A two-dimensional donor with Rashba and Dresselhaus couplings, in a Zeeman field

In effective atomic units, H = ½p² + 1.25σ_xp_y − 0.75σ_yp_x − σ_z − 1/r, with Pauli matrices σ. The Rashba and Dresselhaus constants are 1 and 0.25, with x along [110]. Enclose E, the lowest level with J_z = L_z + σ_z/2 ≡ 1/2 mod 2, in the 2D continuum.

Bounds, including intermediate ones, are rounded outwards (lower ones down, upper ones up), and each ε up to which W ≥ 0 is proved is rounded down. Gaps and percentages come from the printed numbers.

Without the attraction, H₀ has the lowest band ½p² − √((1.25p_y)² + (0.75p_x)² + 1²). At its minimum the spin makes an angle with the field whose cosine is 0.64, and the energy is E₀ = −1.25²/2 − 1²/3.125 = −1.10125.

Absorbing the coupling into a matrix gauge field costs at most (0.5625 + 1.5625)/2, so the diamagnetic inequality gives E ≥ −2 − 1.0625 − 1 = −4.0625. Giving 0.31p² to the attraction puts its lowest level in this sector, n = 1/2, at −2/0.62. Then the band of H₀ − 0.31p² starts at −1.25²/0.76 − 0.38·1²/3.125 ≥ −2.178. Together, E ≥ −5.404. From above, the trial function e^(−λr) with n, m, spin = 1/2, 0, ↑ has ⟨H⟩ = 0.5λ² − 2λ − 1, and λ = 2 gives E ≤ −3.

To prove E ≥ ε, show that H − ε has no negative eigenvalue. For a share t of the kinetic energy, write H − ε = [t(p² + λ²)/2 − 1/r] + W. The bracket is diagonal in the Sturmians, which are Coulomb functions with the common exponent λ and ⟨1/r⟩ = 1. Its entries are tλn − 1, with n = radial nodes + |m| + ½, so only the first few are negative. If W ≥ 0, then W ≥ WP(PWP)⁻¹PW for any projector P (Aronszajn), and with P on a few Sturmians that leaves a finite matrix. For one function φ, with w = ⟨s, Wφ⟩ on each Sturmian s, the determinant changes sign, so that one negative eigenvalue is lifted, if ⟨φ, Wφ⟩ + Σw²/(tλn − 1) < 0. Sturmians left out of a table have w = 0.

Take t = 0.5, λ = 3 and ε = −3.98. Then the band of H₀ − 0.25p² starts at −1.25²/1 − 0.5·1²/3.125 = −1.7225. That is at least ε + tλ²/2 = −1.73, so W ≥ 0. For the single Sturmian φ with n, m, spin = 1/2, 0, ↑,
  Wφ = [0.75/r − 0.52 + 1.25σ_xp_y − 0.75σ_yp_x − σ_z]φ.
The table has each operator's element between s and φ at λ = 1. By scaling, w is their sum with the weights −0.52/3 ≈ −0.17333, 1.25, −0.75 and −1/3 ≈ −0.33333, plus 0.75 for s = φ.
s (n, m, spin) | overlap | σ_xp_y | σ_yp_x | σ_z | w | tλn − 1 | w²/(tλn − 1)
1/2, 0, ↑ | 1/2 | 0 | 0 | 1/2 | 0.4967 | −0.25 | −0.9868
3/2, 0, ↑ | −1/2 | 0 | 0 | −1/2 | 0.2533 | 1.25 | 0.05133
3/2, 1, ↓ | 0 | √2/4 | −√2/4 | 0 | 0.7071 | 1.25 | 0.4000
3/2, −1, ↓ | 0 | −√2/4 | −√2/4 | 0 | −0.1768 | 1.25 | 0.02501
The last column and ⟨φ, Wφ⟩ = 0.4967 add up to −0.014 < 0. That lifts the bracket's only negative entry, so E ≥ −3.98.

A mixture φ = Σ c·s does better, at t = 0.45, λ = 3 and ε = −3.7. Then the band of H₀ − 0.225p² starts at −1.25²/1.1 − 0.55·1²/3.125 ≥ −1.59646. That covers ε + tλ²/2 = −1.675. With ⟨X⟩ for ⟨s, Xφ⟩ at λ = 3,
  w = ⟨s, Wφ⟩ = 1.65·n·c − 0.8⟨1⟩ + 1.25⟨σ_xp_y⟩ − 0.75⟨σ_yp_x⟩ − ⟨σ_z⟩.
s (n, m, spin) | c | ⟨1⟩ | ⟨σ_xp_y⟩ | ⟨σ_yp_x⟩ | ⟨σ_z⟩ | w | tλn − 1 | w²/(tλn − 1)
1/2, 0, ↑ | 20 | 3.667 | −1.768 | 1.061 | 3.667 | 6.894 | −0.325 | −146.2
3/2, 0, ↑ | −2 | −4.333 | 0 | 0 | −4.333 | 2.849 | 1.025 | 7.919
3/2, 1, ↓ | −4 | −2.000 | 7.071 | −7.071 | 2.000 | 3.842 | 1.025 | 14.40
3/2, −1, ↓ | 1 | 0.5000 | −7.071 | −7.071 | −0.5000 | −0.9605 | 1.025 | 0.90
5/2, 0, ↑ | 0 | 0.6667 | 1.768 | −1.061 | 0.6667 | 1.806 | 2.375 | 1.373
5/2, 1, ↓ | 0 | 1.155 | −1.225 | 1.225 | −1.155 | −2.219 | 2.375 | 2.073
5/2, −1, ↓ | 0 | −0.28868 | 1.2247 | 1.2247 | 0.28868 | 0.5546 | 2.375 | 0.13
5/2, 2, ↑ | 0 | 0 | −3.464 | −3.464 | 0 | −1.732 | 2.375 | 1.263
5/2, −2, ↑ | 0 | 0 | −0.8660 | 0.8660 | 0 | −1.732 | 2.375 | 1.263
Here Σ cw = 115.9 and the last column sums to −116.9. Their total is negative, so E ≥ −3.7.

Now P takes all Sturmians with n ≤ N. The upper bound is Rayleigh–Ritz's in the same shells, with its own λ, and both are checked in interval arithmetic.
N | functions | λ | t | lower | upper | gap/binding | seconds, given λ
1/2 | 1 | 2.9 | 0.52 | −3.97 | −3.00 | 0.38 | 0.009
3/2 | 4 | 2.6 | 0.54 | −3.672 | −3.629 | 0.017 | 0.009
5/2 | 9 | 3 | 0.455 | −3.6620 | −3.6575 | 0.0018 | 0.02
9/2 | 25 | 3 | 0.455 | −3.6607607 | −3.660745 | 6.1e-6 | 0.01
13/2 | 49 | 2.5 | 0.55 | −3.660756682 | −3.660756630 | 2.0e-8 | 0.01
The binding energy obeys 2.559506630 ≤ E₀ − E ≤ 2.559506682, and relative gaps use its lower end. The earlier lower bounds fall short of the best upper one by 16% (diamagnetic inequality), 68% (shared kinetic energy), 12% (one-function projection) and 1.5% (mixture).

Perturbation theory from −2 adds −1 at first order, and −1.0625 (|m| = 1) at second order. Its total, −4.063, is below the best lower bound by 16% of the binding energy.

At N = 5/2 and λ = 3, a small t leaves more Sturmians with tλn < 1, and a large t makes W ≥ 0 fail sooner:
t | 1/(tλ) | W ≥ 0 is proved up to ε = | lower
0.05 | 6.67 | −1.352 | none found
0.1 | 3.33 | −1.607 | −5.4
0.3 | 1.11 | −2.691 | −3.6677
0.455 | 0.733 | −3.656 | −3.6620
0.72 | 0.463 | −6.120 | −6.13

The best Ritz function's moments (uncertified), with the first trial's in brackets, are ⟨1/r⟩ ≈ 4.38 (4.00), ⟨r⟩ ≈ 0.440 (0.500), ⟨σ_xp_y⟩ ≈ −0.852 (0), ⟨σ_yp_x⟩ ≈ 0.412 (0) and ⟨σ_z⟩ ≈ 0.785 (1.00). The weights of abs(m) = 0, 1 and 2 are 0.8883, 0.1072 and 0.0042, with the rest at higher abs(m).

Other levels, bounded the same way:
sector | level | lower | upper | level − E ≥ | ≤
J_z ≡ −1/2 mod 2 | 1 | −2.5798 | −2.5797 | 1.0809 | 1.0811

The sector's lowest level of H + gσ_z is concave in g, and its slope is the mean ⟨σ_z⟩. So the chords between lower bounds at ±g and E ≤ −3.660756630 enclose that mean.
g | lower at g | lower at −g | mean ≥ | ≤
0.3 | −3.431588657 | −3.901659354 | 0.763 | 0.804
0.03 | −3.637264335 | −3.684365709 | 0.7830 | 0.7870
0.003 | −3.658402150 | −3.663112382 | 0.78482 | 0.78526